Laser alignment of isocyanic acid at 100 GW/cm²

Treat isocyanic acid (SMILES N=C=O) as a rigid rotor with polarizabilities 5.19, 2.54 and 2.45 Å³ along its principal axes of inertia a, b and c (B3LYP/def2-TZVPPD), in a linearly polarized, nonresonant laser. With no angular momentum about the polarization, a state is a function of the polarization's direction n = (x, y, z) in that frame. In GHz, with L = −i n×∇ on the unit sphere, rounded rotational constants, a coupling of 0.3163 per Å³·GW/cm² and an isotropic shift dropped,

H = 894.3 L_x² + 11.11 L_y² + 10.98 L_z² − 86.7x² − 2.8y².

Ignoring nuclear spin, bound the ground level E, the distance δ to the lowest level that is odd under n → −n, and the alignment ⟨x²⟩. All claims are about this model, not about experiment.

Bounds, including derived ones, are rounded outwards (lower ones down, upper ones up). Percentages come from the printed numbers.

Write X = x², Y = y² and Z = z², so that X + Y + Z = 1. Since ‖(iL_x − w·yz)ψ‖² ≥ 0, L_x² ≥ w(Z − Y) − w²YZ for any real w, and cyclically for the other axes. The choices w = (−0.0012, 2.12, −2.12) give

894.3 L_x² ≥ −1.07316(Z − Y) − 0.001287792YZ,
11.11 L_y² ≥ 23.5532(X − Z) − 49.932784ZX,
10.98 L_z² ≥ −23.2776(Y − X) − 49.348512XY,

so H ≥ U ≈ −39.869X − 25.004Y − 24.626Z − 0.001YZ − 49.933ZX − 49.349XY. A quadratic on a triangle is lowest at a corner, or at a stationary point of an edge or of the inside. The corners give −39.869, −25.004 and −24.626, and the stationary points −45.894 at (0.653, 0, 0.347) and −45.893 at (0.651, 0.349, 0). Hence E ≥ −45.90, where the potential alone gives −86.7.

The table shows what each square is worth, with the other w's optimized again. If the w's add to zero, U is the local energy of the exponential of a quadratic form, as in Barta's method. Slack is the distance to the best upper bound below, −40.8291184, relative to the zero-point energy 45.9.

choice | bound | slack
all three free | −45.90 | 11%
sum zero: (−0.0012, 2.1, −2.0988) | −45.91 | 11%
without 894.3 L_x² | −45.91 | 11%
without 11.11 L_y² | −55.5 | 32%
without 10.98 L_z² | −55.3 | 32%

Here the third free parameter gains almost nothing over Barta's form.

From above, |x|² has ⟨x²⟩ = 5/7 and energy 22.09·4/3 − 86.7·5/7 − 2.8/7, so E ≤ −32.87, too high by 17% of the zero-point energy. To converge, keep the spherical harmonics of one parity up to degree J (Ritz's upper bound), and among the rest replace the potential by −86.7. That lowers H and leaves only degree J + 2 coupled, while higher degrees lie above 10.98(J + 4)(J + 5) − 86.7.

J (even, odd) | E | odd level | δ | time
0, 1 | [−51, −29] | [−36.6, −30.4] | [−8, 21] | 10 ms
2, 3 | [−40.92, −40.49] | [−34.631, −34.575] | [5.85, 6.35] | 10 ms
4, 5 | [−40.8293, −40.8275] | [−34.62332, −34.62318] | [6.2041, 6.2062] | 10 ms
6, 7 | [−40.8291207, −40.8291184] | [−34.62330270, −34.62330255] | [6.20581, 6.20582] | 20 ms

This passes the three squares at J = 2. Without the laser δ would be 22.09, so it is now 0.28 of that. E is concave in the coefficient 86.7 of −x², with slope −⟨x²⟩. It is at least −40.3005 at 85.8 and −41.3599 at 87.6, and at most −40.8291 midway. So (−40.3005 + 40.8291)/0.9 ≤ ⟨x²⟩ ≤ (−40.8291 + 41.3599)/0.9, and the a axis of isocyanic acid has 0.5873 ≤ ⟨x²⟩ ≤ 0.5898. The last Ritz state has means (0.589, 0.206, 0.206) for (X, Y, Z), uncertified.

Gaps and ratios use the printed bounds unless stated. Intermediate decimals and uncertified values are each rounded from full precision.